Ising model on the triangular bilayer, with J₁, J₁′, J₂ and h

The infinite triangular bilayer consists of the integer points (x, y, z) with z = 0 or 1, with metric R² = x² + xy + y² + z². Each site has a spin σ = ±1, and H = Σ J σᵢσⱼ − Σ h σᵢ, counting each pair once, with couplings labelled by symmetry class.

class | R² | example | pairs per site
1 | 1 | (0,0,0) to (1,0,0), Δz = 0 | 3
1′ | 1 | (0,0,0) to (0,0,1), Δz = ±1 | 1/2
2 | 2 | (0,0,0) to (1,0,1) | 3

Bound the ground-state energy per site, E₀, for (J₁, J₁′, J₂, h) = (3, −1, −2, 2), (4, 4, 1, 2), (4, 2, 2, 1), (4, 1, 2, 36), (3, −1, 1, 1) and (−3, 2, −1, 1).

With spatial averages M = ⟨σ⟩ and C = ⟨σᵢσⱼ⟩, the energy per site is E = 3J₁C₁ + (1/2)J₁′C₁′ + 3J₂C₂ − hM. An inequality that holds in every state of a small cluster can be averaged over all the cluster's symmetry images. That makes it a linear constraint on these moments in any configuration, periodic or not. Below, a, b, c, … are the values on a cluster's sites, in order, and brackets give the classes of their pairs. Each step adds a constraint that the last optimum violates, and minimizes E again. The steps were picked from a wider search, with the final certificate known.

For (3, −1, −2, 2), E = −2M + 9C₁ − (1/2)C₁′ − 6C₂. Term by term, E ≥ −35/2 at the moments (M, C₁, C₁′, C₂) = (1, −1, 1, 1).
On the pair a (0,0,0), b (1,0,0) [in class 1], L₁ = ⟨(1−a)(1−b)⟩ = 1 − 2M + C₁ ≥ 0. It was −2 at the last optimum; now linear programming gives E ≥ −31/2 at (0, −1, 1, 1).
On the triangle a (0,0,0), b (0,1,0), c (1,0,1) [ab in class 1; ac, bc in 2], ⟨(a+b−c)²⟩ = 3 + 2C₁ − 4C₂ ≥ 1, as the sum is odd, so L₂ = 1 + C₁ − 2C₂ ≥ 0. It was −2; now E ≥ −19/2 at (0, −1, 1, 0).
On (0,0,0), (1,0,0), (0,1,0) [all pairs in class 1], (a+b+c)² ≥ 1 gives L₃ = 1 + 3C₁ ≥ 0. It was −2; now E ≥ −37/6 at (1/3, −1/3, 1, 1/3).
On (0,0,0), (1,0,0), (0,0,1) [ab in 1; ac in 1′; bc in 2], (a+b−c)² ≥ 1 gives L₄ = 1 + C₁ − C₁′ − C₂ ≥ 0. It was −2/3; now E ≥ −35/6 at (1/3, −1/3, 1/3, 1/3).
On the tetrahedron a (0,0,0), b (1,0,0), c (0,1,0), d (0,0,1) [ab, ac, bc in 1; ad in 1′; bd, cd in 2], ⟨(a+b+c−d−1)²⟩ = 5 − 4M + 6C₁ − 2C₁′ − 4C₂ ≥ 1, so L₅ = 2 − 2M + 3C₁ − C₁′ − 2C₂ ≥ 0. It was −2/3; now E ≥ −11/2 at (1/3, −1/3, −1/3, 1/3).
The certificate is E + 11/2 = (1/2)L₁ + (5/2)L₂ + (3/2)L₃ + (1/2)L₅, in which no term is negative. From above, a search of periodic cells suggests σ = −1 only where x − y − z ≡ 0 mod 3 (6-site cell). Per cell 12 of 18, 2 of 3 and 6 of 18 pairs are antiparallel, which matches the optimum, so E₀ = −11/2.
Relative to the ordering energy (a uniformly random configuration’s energy minus this one’s), 11/2, the gap went 218%, 182%, 73%, 12%, 6.1%, 0, and dropping one constraint reopens it to 6.1% (L₁), 55% (L₂), 55% (L₃) or 6.1% (L₅). As C₂ = 1/3 − (1/2)L₂ + (1/6)L₃, any configuration within ε of E₀ has 1/3 − (1/5)ε ≤ C₂ ≤ 1/3 + (1/9)ε.

For (4, 4, 1, 2), E = −2M + 12C₁ + 2C₁′ + 3C₂. With L₁ to L₅, E ≥ −29/3 at (1/3, −1/3, −1, −1).
On the sites of L₄, (a+b+c)² ≥ 1 gives L₆ = 1 + C₁ + C₁′ + C₂ ≥ 0. It was −4/3; now E ≥ −7 at (1/3, −1/3, 1/3, −1).
On the sites of L₂, (a+b+c)² ≥ 1 gives L₇ = 1 + C₁ + 2C₂ ≥ 0. It was −4/3; now E ≥ −19/3 at (1/3, −1/3, −1/3, −1/3).
On the square a (0,0,0), b (1,0,0), c (0,0,1), d (1,0,1) [ab, cd in 1; ac, bd in 1′; ad, bc in 2], ⟨(a+b+c+d−1)²⟩ = 5 − 8M + 4C₁ + 4C₁′ + 4C₂ ≥ 1, so L₈ = 1 − 2M + C₁ + C₁′ + C₂ ≥ 0. It was −2/3; now E ≥ −17/3 at (0, −1/3, −1/3, −1/3).
On a (0,0,0), b (1,0,0), c (0,1,0), d (0,0,1), e (1,0,1) [ab, ac, bc, de in 1; ad, be in 1′; ae, bd, cd, ce in 2], ⟨(a+b+c+d+e)²⟩ = 5 + 8C₁ + 4C₁′ + 8C₂ ≥ 1, so L₉ = 1 + 2C₁ + C₁′ + 2C₂ ≥ 0. It was −2/3; now E ≥ −5 at (1/3, −1/3, 1/3, −1/3).
The certificate is E + 5 = 3L₃ + L₈ + L₉. Take σ = −1 only where y + z ≡ 0 mod 2 (4-site cell). Per cell 8 of 12, 2 of 2 and 4 of 12 pairs are antiparallel, and the moments are (0, −1/3, −1, 1/3), so E₀ = −5.
Relative to the ordering energy, 5, the gap went 93%, 40%, 27%, 13%, 0, and dropping one constraint reopens it to 46% (L₃), 13% (L₈) or 13% (L₉). The simpler choice of σ = −1 only where z ≡ 1 mod 2 (2-site cell) has moments (0, 1, −1, −1), so the certificate's nonzero term is L₃ = 4, and it lies 3·4 = 12 above the lower bound.

For (4, 2, 2, 1), E = −M + 12C₁ + C₁′ + 6C₂. With L₁ to L₉, E ≥ −6 at (1/3, −1/3, 1/3, −1/3).
On the sites of L₅, ⟨(a+b+c+d−1)²⟩ = 5 − 8M + 6C₁ + 2C₁′ + 4C₂ ≥ 1, so L₁₀ = 2 − 4M + 3C₁ + C₁′ + 2C₂ ≥ 0. It was −2/3; now E ≥ −35/6 at (1/6, −1/3, 1/3, −1/3).
On a (0,0,0), b (1,0,0), c (0,1,0), d (0,0,1), e (1,0,1), f (0,1,1) [ab, ac, bc, de, df, ef in 1; ad, be, cf in 1′; ae, af, bd, bf, cd, ce in 2], ⟨(a+b+c+d+e+f−1)²⟩ = 7 − 12M + 12C₁ + 6C₁′ + 12C₂ ≥ 1, so L₁₁ = 1 − 2M + 2C₁ + C₁′ + 2C₂ ≥ 0. It was −1/3; now E ≥ −17/3 at (0, −1/3, 1/3, −1/3).
The certificate is E + 17/3 = (8/3)L₃ + 2L₇ + (1/2)L₉ + (1/2)L₁₁. Take σ = −1 only at (0,0,0), (1,0,0), (0,0,1), with periods (1,1,0), (−1,2,0) (6-site cell). Per cell 12 of 18, 1 of 3 and 12 of 18 pairs are antiparallel, which matches the optimum, so E₀ = −17/3.
Relative to the ordering energy, 17/3, the gap went 5.9%, 2.9%, 0, and dropping one constraint reopens it to 38% (L₃), 24% (L₇), 5.9% (L₉) or 2.9% (L₁₁). For general couplings the multipliers are (6J₁ − J₁′ − 3J₂)/6 on L₃, (3J₂ − J₁′)/2 on L₇, (J₁′ − h)/2 on L₉ and h/2 on L₁₁. Varying h alone, the proof holds for 0 ≤ h ≤ 2. Above 2 the structure is beaten by σ = −1 only where x − y ≡ 0 mod 3 (6-site cell), with moments (1/3, −1/3, 1, −1/3).

For (4, 1, 2, 36), E = −36M + 12C₁ + (1/2)C₁′ + 6C₂. With L₁ to L₁₁, E ≥ −59/2 at (1, 1, 1, −1).
On (0,0,0), (1,0,1) [in class 2], L₁₂ = ⟨(1−a)(1−b)⟩ = 1 − 2M + C₂ ≥ 0. It was −2; now E ≥ −37/2 at (1, 1, −1, 1).
On (0,0,0), (0,0,1) [in class 1′], L₁₃ = ⟨(1−a)(1−b)⟩ = 1 − 2M + C₁′ ≥ 0. It was −2; now E ≥ −18 at (1/2, 0, 0, 0).
On the sites of L₉, ⟨(a+b+c+d+e−2)²⟩ = 9 − 20M + 8C₁ + 4C₁′ + 8C₂ ≥ 1, so L₁₄ = 2 − 5M + 2C₁ + C₁′ + 2C₂ ≥ 0. It was −1/2; now E ≥ −179/10 at (3/5, 1/5, 1/5, 1/5).
On the sites of L₁₁, ⟨(a+b+c+d+e+f−3)²⟩ = 15 − 36M + 12C₁ + 6C₁′ + 12C₂ ≥ 1, so L₁₅ = 7 − 18M + 6C₁ + 3C₁′ + 6C₂ ≥ 0. It was −4/5; now E ≥ −107/6 at (2/3, 1/3, 1/3, 1/3).
The certificate is E + 107/6 = (23/2)L₁ + (11/2)L₁₂ + (1/4)L₁₃ + (1/12)L₁₅. Take σ = −1 only at (0,0,1), with periods (1,1,0), (−1,2,0) (6-site cell). Per cell 6 of 18, 1 of 3 and 6 of 18 pairs are antiparallel, which matches the optimum, so E₀ = −107/6.
Relative to the ordering energy, 107/6, the gap went 65%, 3.7%, 0.93%, 0.37%, 0, and dropping one constraint reopens it to 11% (L₁), 21% (L₁₂), 1.9% (L₁₃) or 0.37% (L₁₅). For general couplings the multipliers are (h − J₁′ − 6J₂)/2 on L₁, (h − 6J₁ − J₁′)/2 on L₁₂, (J₁′ + h − 6J₁ − 6J₂)/4 on L₁₃ and (6J₁ + J₁′ + 6J₂ − h)/12 on L₁₅. Varying J₁′ alone, the proof holds for 0 ≤ J₁′ ≤ 12. Below 0 the structure is beaten by σ = −1 only where x − y ≡ 0 mod 3 (6-site cell), with moments (1/3, −1/3, 1, −1/3). Above 12 it is beaten by σ = −1 only where x − y − z ≡ 0 mod 3 (6-site cell), with moments (1/3, −1/3, −1/3, 1/3).

For (3, −1, 1, 1), E = −M + 9C₁ − (1/2)C₁′ + 3C₂. With L₁ to L₁₅, E ≥ −29/6 at (1/3, −1/3, 1, −1/3).
The certificate is E + 29/6 = (1/2)L₁ + (7/3)L₃ + (3/2)L₇ + (1/2)(1 − C₁′). Take σ = −1 only where x − y ≡ 0 mod 3 (6-site cell). Per cell 12 of 18, 0 of 3 and 12 of 18 pairs are antiparallel, which matches the optimum, so E₀ = −29/6.
Relative to the ordering energy, 29/6, dropping one constraint reopens the gap to 30% (L₃) or 14% (L₇). Dropping just L₁ costs nothing. The simpler choice of σ = −1 only where y + z ≡ 0 mod 2 (4-site cell) has moments (0, −1/3, −1, 1/3), so the certificate's nonzero terms are L₁ = 2/3, L₇ = 4/3 and 1 − C₁′ = 2, and it lies (1/2)·(2/3) + (3/2)·(4/3) + (1/2)·2 = 10/3 above the lower bound.

For (−3, 2, −1, 1), E = −M − 9C₁ + C₁′ − 3C₂. With L₁ to L₁₅, E ≥ −13 at (0, 1, −1, 1).
On the sites of L₄, (a−b+c)² ≥ 1 gives L₁₆ = 1 − C₁ + C₁′ − C₂ ≥ 0. It was −2; now E ≥ −12 at (1, 1, 1, 1).
The certificate is E + 12 = (1/2)L₁₃ + (1/2)L₁₆ + (17/2)(1 − C₁) + (5/2)(1 − C₂). Take σ = +1 everywhere. Per cell 0 of 6, 0 of 1 and 0 of 6 pairs are antiparallel, which matches the optimum, so E₀ = −12.
Relative to the ordering energy, 12, the gap went 8.3%, 0, and dropping one constraint reopens it to 8.3% (L₁₆). Dropping just L₁₃ costs nothing. As M = 1 − (1/2)L₁₃ + (1/2)L₁₆ − (1/2)(1 − C₁) − (1/2)(1 − C₂), and M ≤ 1 always, any configuration within ε of E₀ has 1 − ε ≤ M ≤ 1.

The searches whose results were kept took 0.4 s.